Delsarte–Yudin bounds for 87 particles on the sphere S³ with the long-range repulsion −√r

N = 87 classical particles lie on the unit sphere in ℝ⁴, and r is the chord between two. The energy E sums −√r over all 3741 pairs, and E₀ is its minimum.

Bounds are rounded outwards (lower ones down, upper ones up). Gaps come from the printed bounds, and shares of the gap are rounded so that they add up.

With t = x·y = 1 − r²/2, a pair has f(t) = −(2 − 2t)^(1/4). The zonal polynomials of S³ are P₁ = t, P₂ = (4t² − 1)/3, P₃ = 2t³ − t, P₄ = (16t⁴ − 12t² + 1)/5, P₅ = (16t⁵ − 16t³ + 3t)/3, P₆ = (64t⁶ − 80t⁴ + 24t² − 1)/7, … By the addition theorem, each structure factor S_k = 1 + (2/87) Σ_pairs P_k(t) is a sum of squares. For h = Σ c_k P_k,
E = 3784.5 c₀ − 43.5 h(1) + Σ_pairs (f − h) + 43.5 Σ_(k≥1) c_k S_k,
so E₀ ≥ 3784.5 c₀ − 43.5 h(1) if h ≤ f and c₁, c₂, … ≥ 0.

Where should h touch f? The uniform moments are ⟨t^j⟩ = 0, 1/4, 0, 1/8, 0, 5/64, 0, 7/128, 0, … If S₁ to S_m vanished, a particle's 86 partners would have Σ t^j = 87⟨t^j⟩ − 1 = −1, 83/4, −1, 79/8, −1, 371/64, −1, 481/128, −1, … up to j = m. Rule m, the Gauss or Radau quadrature for these sums, puts w partners at each root t of a polynomial. As f's derivatives are nonnegative, its Hermite interpolant there is an h ≤ f. Each has c_k ≥ 0, and proves E₀ ≥ 43.5 Σ w f. The last column is the rule's own 1 + Σ w P_(m+1)(t), which no real configuration can make negative. All entries are calculated from the unrounded t and w.
m | polynomial | t (w) | f(t) | lower bound | S_(m+1)
1 | 86t + 1 | −0.012 (86) | −1.193 | −4462 | −28
2 | (t + 1)(340t − 79) | −1 (17.03), 0.232 (68.97) | −1.414, −1.113 | −4387.3 | −30
3 | 328t² + 12t − 79 | −0.509 (42.42), 0.473 (43.58) | −1.318, −1.013 | −4353.3 | −15
4 | (t + 1)(474t² − 134t − 79) | −1 (6), −0.291 (47.3), 0.573 (32.7) | −1.414, −1.268, −0.9611 | −4344.25 | −16
5 | 146t³ + 12t² − 69t − 2 | −0.716 (20.85), −0.029 (42.29), 0.662 (22.86) | −1.361, −1.198, −0.9064 | −4339.10 | −9.7
6 | (t + 1)(1072t³ − 282t² − 402t + 47) | −1 (2.74), −0.555 (27.54), 0.112 (37.56), 0.706 (18.16) | −1.414, −1.328, −1.154, −0.8755 | −4337.34 | −9.5
7 | 912t⁴ + 160t³ − 624t² − 60t + 47 | −0.819 (11.13), −0.344 (29.56), 0.247 (30.92), 0.741 (14.39) | −1.381, −1.280, −1.108, −0.8483 | −4336.375 | −5.4
8 | (t + 1)(3760t⁴ − 544t³ − 2256t² + 204t + 141) | −1 (1.4), −0.707 (15.94), −0.222 (29.07), 0.317 (26.89), 0.756 (12.69) | −1.414, −1.359, −1.250, −1.081, −0.8354 | −4336.080 | −3.8
9 | 512t⁵ + 240t⁴ − 416t³ − 144t² + 60t + 9 | −0.888 (5.61), −0.575 (17.91), −0.126 (26.62), 0.357 (23.97), 0.763 (11.9) | −1.394, −1.332, −1.225, −1.065, −0.8295 | −4335.987 | 0.99
At m = 10 the rule needs w = −4.5 at t = −1. Rule 9 has S₁₁ = 8.7, S₁₂ = 1.1, S₁₃ = −4.6, S₁₄ = 1.3, S₁₅ = 0.83.

For an explicit h of degree 5, round the nodes to −0.7, −0.7, 0, 0, 0.7, 0.7 (doubled where h is tangent). Calculated unrounded and shown to 5 decimals, f's divided differences are
order 0: −1.35791, −1.35791, −1.18921, −1.18921, −0.88011, −0.88011
order 1: 0.19969, 0.241, 0.2973, 0.44156, 0.73343
order 2: 0.05901, 0.08043, 0.20609, 0.41695
order 3: 0.03061, 0.08975, 0.30122
order 4: 0.04225, 0.15105
order 5: 0.07771
h = −1.35791 + 0.19969(t + 0.7) + 0.05901(t + 0.7)² + 0.03061(t + 0.7)²t + 0.04225(t + 0.7)²t² + 0.07771(t + 0.7)²t²(t − 0.7)
= −1.18921 + 0.2973t + 0.0959t² + 0.05168t³ + 0.09665t⁴ + 0.07771t⁵
= −1.15315 + 0.34742 P₁ + 0.12629 P₂ + 0.06469 P₃ + 0.0302 P₄ + 0.01457 P₅.
Here f − h = (t + 0.7)²t²(t − 0.7)² f⁽⁶⁾(ξ)/720 ≥ 0, h(1) = −0.57 and E₀ ≥ −4339.4.

Rule 9 violates S₁₃ ≥ 0. Linear programs go further, with h ≤ f proved in interval arithmetic.
degree | k > 9 held at S_k ≈ 0 | nearest shells t (w) with w ≥ 0.01, uncertified | lower bound | next S_k ≤ −0.002 (k ≤ 28) | seconds
13 | 13 | −0.046 (20.12), 0.372 (22.38), 0.765 (11.7) | −4335.9723 | S₁₄ = −2.3 | 0.04
14 | 13, 14 | 0.017 (14.43), 0.378 (21.52), 0.765 (11.65) | −4335.9702 | S₁₅ = −2.9 | 0.05
15 | 13, 14, 15 | 0.175 (11.59), 0.407 (17.2), 0.767 (11.44) | −4335.9597 | S₁₆ = −0.18 | 0.06
16 | 13, 14, 15, 16 | 0.182 (11.61), 0.408 (16.94), 0.767 (11.44) | −4335.9597 | S₂₀ = −1.1 | 0.05
28 | 13, 14, 15, 16, 20, 25, 26 | 0.211 (10.84), 0.413 (16.03), 0.767 (11.42) | −4335.9590 | – | 0.08

The best of 749 numerical descents has, numerically, 45 kinds of site, with t from −0.975 to 0.825. Its verified energy gives −4335.9590 ≤ E₀ ≤ −4335.8861. Random positions average −4304.47, so the correlation energy (the amount that the upper bound saves) is 31.42. Relative to the correlation energy, the gap is 401% at degree 1, 164% at 2, 55% at 3, 27% at 4, 10% at 5, 4.6% at 6, 1.6% at 7, 0.62% at 8, 0.32% at 9, 0.27% at 13, 0.27% at 14, 0.23% at 15, 0.23% at 16 and 0.23% at 28.

Of the remaining gap of 0.0729, Σ (f − h) supplies 54.1% (all shares are uncertified, and from unrounded values). Here the trial's pairs are assigned to the relaxed optimum's nearest shell in t, for the first 7 of 9:
r | partners, relaxed | partners, trial | share of gap
0.683 | 11.4 | 11.89 | 42.6%
1.084 | 16.0 | 15.59 | 3.0%
1.256 | 10.8 | 10.25 | 0.1%
1.416 | 4.05 | 7.06 | under 0.1%
1.534 | 19.9 | 16.44 | under 0.1%
1.686 | 2.67 | 5.95 | under 0.1%
1.741 | 8.00 | 5.4 | under 0.1%
The S_k supply 45.9%, with 8.3% from those that the next table leaves out. Forbidding P_k at degree 28 adds the last column to the relative gap. A 0 means zero within the solvers' tolerance.
k | c_k | relaxed S_k | trial S_k | share of gap | loss
1 | 0.351 | 0 | 2.2×10⁻¹⁰ | under 0.1% | 2100%
2 | 0.134 | 0 | 3.7×10⁻⁶ | under 0.1% | 330%
7 | 0.00738 | 0 | 0.0088 | 3.9% | 3.8%
8 | 0.00304 | 0 | 0.053 | 9.7% | 1.0%
9 | 0.000964 | 0 | 0.33 | 19.2% | 0.22%
10 | 0 | 2.6 | 3.2 | 0% | 0
11 | 0 | 5.5 | 3.7 | 0% | 0
12 | 0 | 0.24 | 0.56 | 0% | 0
13 | 0.000223 | 0 | 0.36 | 4.8% | 0.062%

No slack term can exceed the gap, so a ground state has every r ≥ 0.22 (by interval bounds on the last f − h; the trial's least is 0.592) and S₁ ≤ 0.0729/(43.5c₁) ≤ 0.0048, or |Σx| ≤ 0.65.